Handy–Bessis bounds for the potential x⁴ + 0.1x³ on x > 0

A particle is held in x > 0 by a hard wall, where ψ = 0. It has H = ½p² + V, with V = x⁴ + 0.1x³ and ħ = m = 1. Bound the lowest level, E₀.

Bounds, including derived ones, are rounded outwards (lower ones down, upper ones up). Widths come from the printed numbers.

The lowest state has no node, so μₜ = ∫xᵗψ dx are the moments of a positive measure. For a test function h, (H − E)h = R with
  R = −0.5h″ + (x⁴ + 0.1x³ − E)h.
At E = E₀, ∫Rψ dx = −σh(0), where σ = 0.5|ψ′| at x = 0. Taking h = xᵗ gives
  μₜ₊₄ + 0.1μₜ₊₃ − Eμₜ − 0.5t(t − 1)μₜ₋₂ + σδₜ₀ = 0
With μ₀ = 1, in terms of E, μ₁, μ₂, μ₃ and μ₄,
  σ = E − 0.1μ₃ − μ₄
  μ₅ = Eμ₁ − 0.1μ₄
  μ₆ = 1 − 0.1Eμ₁ + Eμ₂ + 0.01μ₄
  μ₇ = −0.1 + 3μ₁ + 0.01Eμ₁ − 0.1Eμ₂ + Eμ₃ − 0.001μ₄

Their Hankel matrix must be positive, also when weighted by x. For instance,
  μ₃μ₅ − μ₄² = Eμ₁μ₃ − 0.1μ₃μ₄ − μ₄² ≥ 0
  μ₄μ₆ − μ₅² = μ₄ − E²μ₁² + 0.1Eμ₁μ₄ + Eμ₂μ₄ ≥ 0
Where that fails, some h has R > 0 and is not negative at a wall, which the integral above forbids at E₀. At E = 1.9,
  h = x⁴ − 10x² + 12.75x + 0.02
  h″ = 12x² − 20
  R = x⁸ + 0.1x⁷ − 10x⁶ + 11.75x⁵ − 0.605x⁴ + 0.002x³ + 13x² − 24.225x + 9.962
R is positive for x > 0, with minimum 0.037 at x ≈ 0.755. As h > 0 too, the local energy E + R/h exceeds E, and E₀ > 1.9 (Barta).
At E = 2.7,
  h = x⁶ − 20x⁴ + 43x³ − 10.4x² − 22.7x + 0.05
  h″ = 30x⁴ − 240x² + 258x − 20.8
  R = x¹⁰ + 0.1x⁹ − 20x⁸ + 41x⁷ − 8.8x⁶ − 23.74x⁵ + 36.78x⁴ − 116.095x³ + 148.08x² − 67.71x + 10.265
R is positive for x > 0, with minimum 0.14 at x ≈ 0.375. Here h(0) = 0.05, and h changes sign at x ≈ 0.00220 and 1.74. Kept only where h < 0, so that hR < 0, the test function is a trial state of energy below E, so E₀ < 2.7.
The table has the best bounds found as more moments are used, each with an exactly checked h. Diagonalization guides the search for E. The interval's width is relative to the first excitation energy, E₁ − E₀ ≈ 5.04.

moments up to | matrix size | E₀ | width | seconds
x⁴ | 3 | ≥ −0.1 | — | 0.06
x⁶ | 4 | ≥ −0.1 | — | 0.07
x⁸ | 5 | ≥ 2.05 | — | 0.05
x¹⁰ | 6 | [2.16, 2.63] | 0.093 | 0.06
x¹² | 7 | [2.435, 2.54] | 0.021 | 0.08
x¹⁴ | 8 | [2.452, 2.472] | 0.0040 | 0.09
x¹⁶ | 9 | [2.4635, 2.4672] | 7.3×10⁻⁴ | 0.1
x²⁰ | 11 | [2.464826, 2.46494] | 2.3×10⁻⁵ | 0.1
x²⁴ | 13 | [2.4648704, 2.4648738] | 6.7×10⁻⁷ | 0.2
x²⁸ | 15 | [2.46487216, 2.46487227] | 2.2×10⁻⁸ | 0.3

With moments up to x¹⁰: without the matrix weighted by x, only E₀ ≥ 0.5 is found. Any positive factor may multiply both the measure and the test function, which changes the recursion. With moments up to x¹⁰, and factors scaled to the diagonalized state's size:

factor | E₀ | width
exp(−0.8x) | [2.24, 2.59] | 0.069
exp(−2x) | [2.38, 2.90] | 0.10
exp(−5x) | [2.22, 2.83] | 0.12
exp(−0.4x²) | [2.38, 2.53] | 0.030
exp(−x²) | [2.447, 2.514] | 0.013
exp(−3x²) | [−21.0, 3.3] | 4.8

With the factor exp(−x²),
  R = −0.5h″ + 2xh′ + (x⁴ + 0.1x³ − 2x² + 1 − E)h
  μₜ₊₄ + 0.1μₜ₊₃ − 2μₜ₊₂ + [(2t + 1) − E]μₜ − 0.5t(t − 1)μₜ₋₂ + σδₜ₀ = 0
At E = 2.44,
  h = x⁶ − 3.8x⁵ + 2.6x⁴ + 0.8x³ − 0.2x² + 8.9x + 0.002
  h′ = 6x⁵ − 19x⁴ + 10.4x³ + 2.4x² − 0.4x + 8.9
  h″ = 30x⁴ − 76x³ + 31.2x² + 4.8x − 0.4
  R = x¹⁰ − 3.7x⁹ + 0.22x⁸ + 8.66x⁷ + 5.24x⁶ − 25.248x⁵ + 3.348x⁴ + 23.8482x³ − 16.116x² + 2.584x + 0.19712
R is positive for x > 0, with minimum 0.0055 at x ≈ 0.505. Also h > 0, so E₀ > 2.44.
At E = 2.56,
  h = x⁴ − 1.2x³ − 0.1x² − 3.2x + 0.006
  h′ = 4x³ − 3.6x² − 0.2x − 3.2
  h″ = 12x² − 7.2x − 0.2
  R = x⁸ − 1.1x⁷ − 2.22x⁶ − 0.81x⁵ + 6.326x⁴ + 1.0726x³ − 6.256x² + 2.192x + 0.09064
R is positive for x > 0, with minimum 0.012 at x ≈ 0.664. Here h(0) = 0.006, and h changes sign at x ≈ 0.00187 and 2.03, so E₀ < 2.56.

moments up to | E₀ with this factor | width | seconds
x⁴ | ≥ 0.08 | — | 0.03
x⁶ | ≥ 0.9 | — | 0.2
x⁸ | [2.12, 2.54] | 0.083 | 0.04
x¹⁰ | [2.447, 2.514] | 0.013 | 0.05
x¹² | [2.4617, 2.4695] | 0.0015 | 0.06
x¹⁴ | [2.4640, 2.46519] | 2.4×10⁻⁴ | 0.06
x¹⁶ | [2.464845, 2.46501] | 3.3×10⁻⁵ | 0.09
x²⁰ | [2.46487181, 2.4648747] | 5.7×10⁻⁷ | 0.2
x²⁴ | [2.46487221, 2.46487226] | 9.9×10⁻⁹ | 0.2

E₀ is concave in the coefficient of x⁴ in V, with slope ⟨x⁴⟩. The same method gives E₀ ≥ 2.3860043 at 0.9 and E₀ ≥ 2.5389112 at 1.1. The chords to E₀ ≤ 2.46487226 at 1 put ⟨x⁴⟩ in [0.740, 0.789], and diagonalization gives 0.763.

Let E* be the lowest level for V = x⁴ + 0.05x³. With test functions exp(−x²) h,
  R = −0.5h″ + 2xh′ + (x⁴ + 0.05x³ − 2x² + 1 − E)h
  μₜ₊₄ + 0.05μₜ₊₃ − 2μₜ₊₂ + [(2t + 1) − E]μₜ − 0.5t(t − 1)μₜ₋₂ + σδₜ₀ = 0
  σ = −1 + E + 2μ₂ − 0.05μ₃ − μ₄
  μ₅ = −3μ₁ + Eμ₁ + 2μ₃ − 0.05μ₄
  μ₆ = (400 + 60μ₁ − 20Eμ₁ − 2000μ₂ + 400Eμ₂ − 40μ₃ + 801μ₄)/400
At E = 2.4,
  h = x⁶ − 4x⁵ + 3x⁴ + 0.7x³ − 0.1x² + 9.6x + 0.005
  h′ = 6x⁵ − 20x⁴ + 12x³ + 2.1x² − 0.2x + 9.6
  h″ = 30x⁴ − 80x³ + 36x² + 4.2x − 0.2
  R = x¹⁰ − 3.95x⁹ + 0.8x⁸ + 8.85x⁷ + 4.535x⁶ − 26.205x⁵ + 5.485x⁴ + 24.02025x³ − 18.27x² + 3.66x + 0.093
R is positive for x > 0, with minimum 0.0098 at x ≈ 0.562. Also h > 0, so E* > 2.4.
At E = 2.53,
  h = x⁴ − 1.2x³ − 0.1x² − 3.5x + 0.004
  h′ = 4x³ − 3.6x² − 0.2x − 3.5
  h″ = 12x² − 7.2x − 0.2
  R = x⁸ − 1.15x⁷ − 2.16x⁶ − 1.105x⁵ + 6.499x⁴ + 1.6362x³ − 6.255x² + 1.955x + 0.09388
R is positive for x > 0, with minimum 0.0085 at x ≈ 0.606. Here h(0) = 0.004, and h changes sign at x ≈ 0.00114 and 2.07, so E* < 2.53.
Moments up to x²⁴ put E* in [2.42955921, 2.42955926], and E* − E₀ in [−0.03531305, −0.03531295].